Zero-energy scattering off a soft barrier

(a) In three dimensions H = −∇² + V (ħ²/2m = 1), with V = 40 + 40r for r < 1 and V = 0 beyond. The regular zero-energy solution with ℓ = 0 has the radial part 1 − a/r outside. Enclose a.
(b) The regular zero-energy solution with ℓ = 1 has the radial part r(1 − a/r³) outside. The rest is as in (a).
(c) The regular zero-energy solution with ℓ = 2 has the radial part r²(1 − a/r⁵) outside. The rest is as in (a).

Bounds are rounded outwards (lower ones down, upper ones up). Gaps and percentages come from the rounded numbers as printed.

(a) Write that part as f. Then f + Kf = 1, where K takes each rⁿ in Vf to (n + 3 − rⁿ⁺²)/((n + 2)(n + 3)). K is positive for the product (f, g) = ∫Vfg r²dr, and a = (1, (1 + K)⁻¹1). The Born terms are mₖ = (1, Kᵏ1).

m₀ = (1, 1) = 40/3 + 10 = 70/3. As K ≥ 0, a ≤ 70/3 < 23.334.

K1 = 100/3 − 20r²/3 − 10r³/3, so m₁ = (1, K1) = 4000/9 + 1000/3 − 160/3 − 200/3 − 400/21 = 40240/63. Schwinger's a ≥ 2(1, g) − (g, (1 + K)g) with constant g gives a ≥ m₀²/(m₀ + m₁) = (70/3)²/(41710/63) = 3430/4171 > 0.822.

m₂ = (K1, K1) = 400000/27 + 100000/9 − 32000/9 − 40000/9 − 64000/63 + 4000/9 + 20000/81 + 400/9 = 10005200/567. The same step on m₀ − a = (1, K(1 + K)⁻¹1) gives a ≤ m₀ − m₁²/(m₁ + m₂) = 70/3 − (40240/63)²/(10367360/567) < 1.021.

So 0.822 ≤ a ≤ 1.021, a gap of 22% of a itself. Numerically (uncertified) a ≈ 0.8866. On the same scale the lower bound misses it by 7.3%, and the upper bounds 23.334 and 1.021 by 2532% and 15%. The partial sums of the Born series Σ(−1)ᵏmₖ are 23.3, −615 and 17030, and it diverges, since its terms have begun to grow.

(b) Write that part as rf. Then f + Kf = 1, where K takes each rⁿ in Vf to ((n + 5)/3 − rⁿ⁺²)/((n + 2)(n + 5)). K is positive for the product (f, g) = (1/3)∫Vfg r⁴dr, and a = (1, (1 + K)⁻¹1).

m₀ = (1, 1) = 8/3 + 20/9 = 44/9. As K ≥ 0, a ≤ 44/9 < 4.889.

K1 = 100/9 − 4r² − 20r³/9, so m₁ = (1, K1) = 800/27 + 2000/81 − 160/21 − 280/27 − 800/243 = 56200/1701. Schwinger's a ≥ 2(1, g) − (g, (1 + K)g) with constant g gives a ≥ m₀²/(m₀ + m₁) = (44/9)²/(64516/1701) = 10164/16129 > 0.630.

m₂ = (K1, K1) = 80000/243 + 200000/729 − 32000/189 − 56000/243 − 108160/2187 + 1216/27 + 73600/2673 + 4000/729 = 39136672/168399. The same step on m₀ − a = (1, K(1 + K)⁻¹1) gives a ≤ m₀ − m₁²/(m₁ + m₂) = 44/9 − (56200/1701)²/(44700472/168399) < 0.777.

So 0.630 ≤ a ≤ 0.777, a gap of 21% of a itself. Numerically (uncertified) a ≈ 0.6983. On the same scale the lower bound misses it by 9.8%, and the upper bounds 4.889 and 0.777 by 600% and 11%. The partial sums of the Born series Σ(−1)ᵏmₖ are 4.89, −28.2 and 204, and it diverges, since its terms have begun to grow.

(c) Write that part as r²f. Then f + Kf = 1, where K takes each rⁿ in Vf to ((n + 7)/5 − rⁿ⁺²)/((n + 2)(n + 7)). K is positive for the product (f, g) = (1/5)∫Vfg r⁶dr, and a = (1, (1 + K)⁻¹1).

m₀ = (1, 1) = 8/7 + 1 = 15/7. As K ≥ 0, a ≤ 15/7 < 2.143.

K1 = 20/3 − 20r²/7 − 5r³/3, so m₁ = (1, K1) = 160/21 + 20/3 − 160/63 − 76/21 − 40/33 = 4792/693. Schwinger's a ≥ 2(1, g) − (g, (1 + K)g) with constant g gives a ≥ m₀²/(m₀ + m₁) = (15/7)²/(6277/693) = 22275/43939 > 0.506.

m₂ = (K1, K1) = 3200/63 + 400/9 − 6400/189 − 3040/63 − 49600/4851 + 5200/441 + 6200/819 + 100/63 = 4511380/189189. The same step on m₀ − a = (1, K(1 + K)⁻¹1) gives a ≤ m₀ − m₁²/(m₁ + m₂) = 15/7 − (4792/693)²/(5819596/189189) < 0.589.

So 0.506 ≤ a ≤ 0.589, a gap of 15% of a itself. Numerically (uncertified) a ≈ 0.5535. On the same scale the lower bound misses it by 8.6%, and the upper bounds 2.143 and 0.589 by 287% and 6.4%. The partial sums of the Born series Σ(−1)ᵏmₖ are 2.14, −4.77 and 19.1, and it diverges, since its terms have begun to grow.